Testing a trial state with one node for a quartic potential in three dimensions

(a) A particle in three dimensions has H = −∇² + V with V = 4r⁴ (ħ²/2m = 1). E₀ < E₁ < … are its levels among radial states. Here ∇²ψ = ψ″ + 2ψ′/r, with weight r². The state ψ = (r² − 4/5)φ with φ = e^(−3r²/2) has as many nodes as the eigenfunction of E₁, and mean energy C. Prove or refute the claim E₁ ≤ C.
(b) E₀ < E₁ < … are its levels with angular momentum ℓ = 1. Writing ψ = rYf(r), with Y a spherical harmonic, makes f a radial function in 5 dimensions, with ∇²f = f″ + 4f′/r and weight r⁴. The state f = (r² − 7/6)φ with φ = e^(−3r²/2) has as many nodes as the eigenfunction of E₁, and mean energy C. The rest is as in (a).

Bounds are rounded outwards (lower ones down, upper ones up), and C is rounded towards E₁. Gaps and percentages come from the rounded numbers as printed.

(a) The variational principle covers the trial state only if it is orthogonal to the exact lowest state. Here ψ′/φ = 22r/5 − 3r³. Averaging over the normalized φ², ⟨rⁿ⁺²⟩/⟨rⁿ⟩ = (n + 3)/6, so ⟨r²⟩ = 1/2, ⟨r⁴⟩ = 5/12, ⟨r⁶⟩ = 35/72 and ⟨r⁸⟩ = 35/48. Then
  norm = ⟨r⁴ − 8r²/5 + 16/25⟩ = 5/12 − 4/5 + 16/25 = 77/300
  kinetic = ⟨9r⁶ − 132r⁴/5 + 484r²/25⟩ = 35/8 − 11 + 242/25 = 611/200
  potential = ⟨4r⁸ − 32r⁶/5 + 64r⁴/25⟩ = 35/12 − 28/9 + 16/15 = 157/180
so C = (611/200 + 157/180)/(77/300) = 7069/462 < 15.31.

The harmonic potential V₀ = 9r² has levels eₙ = 3(4n + 3). Since
  V − V₀ + 81/16 = 4r⁴ − 9r² + 81/16 = 4(r² − 9/8)² ≥ 0
min–max gives E₁ ≥ 21 − 81/16 = 255/16. That exceeds C, so the claim is false.

A second Ritz value is always an upper bound. Take φ = e^(−7r²/4) and the orthogonal χ = (r² − 3/7)φ. Matrix elements are taken as (g, Hh) = ∫(g′h′ + Vgh). Averaging over the normalized φ², ⟨rⁿ⁺²⟩/⟨rⁿ⟩ = (n + 3)/7, so ⟨r²⟩ = 3/7, ⟨r⁴⟩ = 15/49, ⟨r⁶⟩ = 15/49 and ⟨r⁸⟩ = 135/343. Then
  (φ, Hφ) = ⟨4r⁴ + 49r²/4⟩ = 60/49 + 21/4 = 1269/196
  (φ, Hχ) = ⟨4r⁶ + 295r⁴/28 − 49r²/4⟩ = 60/49 + 4425/1372 − 21/4 = −549/686
  (χ, Hχ) = ⟨4r⁸ + 247r⁶/28 − 2329r⁴/98 + 49r²/4⟩ = 540/343 + 3705/1372 − 34935/4802 + 21/4 = 10803/4802
  ‖χ‖² = ⟨r⁴ − 6r²/7 + 9/49⟩ = 15/49 − 18/49 + 9/49 = 6/49
The Ritz values solve (E − 1269/196)(E − 3601/196) = 100467/19208, so E₀ ≤ 2435/196 − √((583/98)² + 100467/19208) < 6.06 and E₁ ≤ 2435/196 + √((583/98)² + 100467/19208) < 18.80.

So 15.93 ≤ E₁ ≤ 18.80, a gap of 23% of the spacing E₁ − E₀ (12.5). Numerically (uncertified) E₁ ≈ 18.485. On the same scale the lower bound misses it by 20%, and the upper by 2.5%.

(b) Here f′/φ = 11r/2 − 3r³. Averaging over the normalized φ², ⟨rⁿ⁺²⟩/⟨rⁿ⟩ = (n + 5)/6, so ⟨r²⟩ = 5/6, ⟨r⁴⟩ = 35/36, ⟨r⁶⟩ = 35/24 and ⟨r⁸⟩ = 385/144. Then
  norm = ⟨r⁴ − 7r²/3 + 49/36⟩ = 35/36 − 35/18 + 49/36 = 7/18
  kinetic = ⟨9r⁶ − 33r⁴ + 121r²/4⟩ = 105/8 − 385/12 + 605/24 = 25/4
  potential = ⟨4r⁸ − 28r⁶/3 + 49r⁴/9⟩ = 385/36 − 245/18 + 1715/324 = 385/162
so C = (25/4 + 385/162)/(7/18) = 2795/126 < 22.183.

Let ξ = P exp(−∫W dr) have one node. States that vanish at ξ's node form a subspace of codimension one, on which Barta's argument works on each side, so E₁ ≥ inf U with U = Hξ/ξ = V + div W − W² + (2WP′ − ∇²P)/P and div W = W′ + 4W/r. W is chosen to cancel the pole, and primes mean d/dr. Take P = r² − 3/4 and W = 10r/3. Then
  2WP′ − ∇²P = 40r²/3 − 10 = (40/3)(r² − 3/4)
  V + div W − W² = 4r⁴ − 100r²/9 + 50/3
  U = 4r⁴ − 100r²/9 + 30
  U − 200/9 = 4r⁴ − 100r²/9 + 70/9 = 4(r² − 25/18)² + 5/81 ≥ 0
so E₁ ≥ 200/9 > 22.222. That exceeds C, so the claim is false.

Take φ = √r·e^(−2r²) and the orthogonal χ = (r² − 3/4)φ. Averaging over the normalized φ², ⟨rⁿ⁺²⟩/⟨rⁿ⟩ = (n + 6)/8, so ⟨1/r²⟩ = 2, ⟨r²⟩ = 3/4, ⟨r⁴⟩ = 3/4, ⟨r⁶⟩ = 15/16 and ⟨r⁸⟩ = 45/32. Then
  (φ, Hφ) = ⟨4r⁴ + 16r² − 4 + 1/(4r²)⟩ = 3 + 12 − 4 + 1/2 = 23/2
  (φ, Hχ) = ⟨4r⁶ + 13r⁴ − 24r² + 17/4 − 3/(16r²)⟩ = 15/4 + 39/4 − 18 + 17/4 − 3/8 = −5/8
  (χ, Hχ) = ⟨4r⁸ + 10r⁶ − 167r⁴/4 + 133r²/4 − 33/8 + 9/(64r²)⟩ = 45/8 + 75/8 − 501/16 + 399/16 − 33/8 + 9/32 = 153/32
  ‖χ‖² = ⟨r⁴ − 3r²/2 + 9/16⟩ = 3/4 − 9/8 + 9/16 = 3/16
The Ritz values solve (E − 23/2)(E − 51/2) = 25/12, so E₀ ≤ 37/2 − √(7² + 25/12) = 37/2 − √1839/6 < 11.353 and E₁ ≤ 37/2 + √(7² + 25/12) = 37/2 + √1839/6 < 25.648.

So 22.222 ≤ E₁ ≤ 25.648, a gap of 24% of the spacing E₁ − E₀ (14.2). Numerically (uncertified) E₁ ≈ 25.4503. On the same scale the lower bound misses it by 23%, and the upper by 1.4%.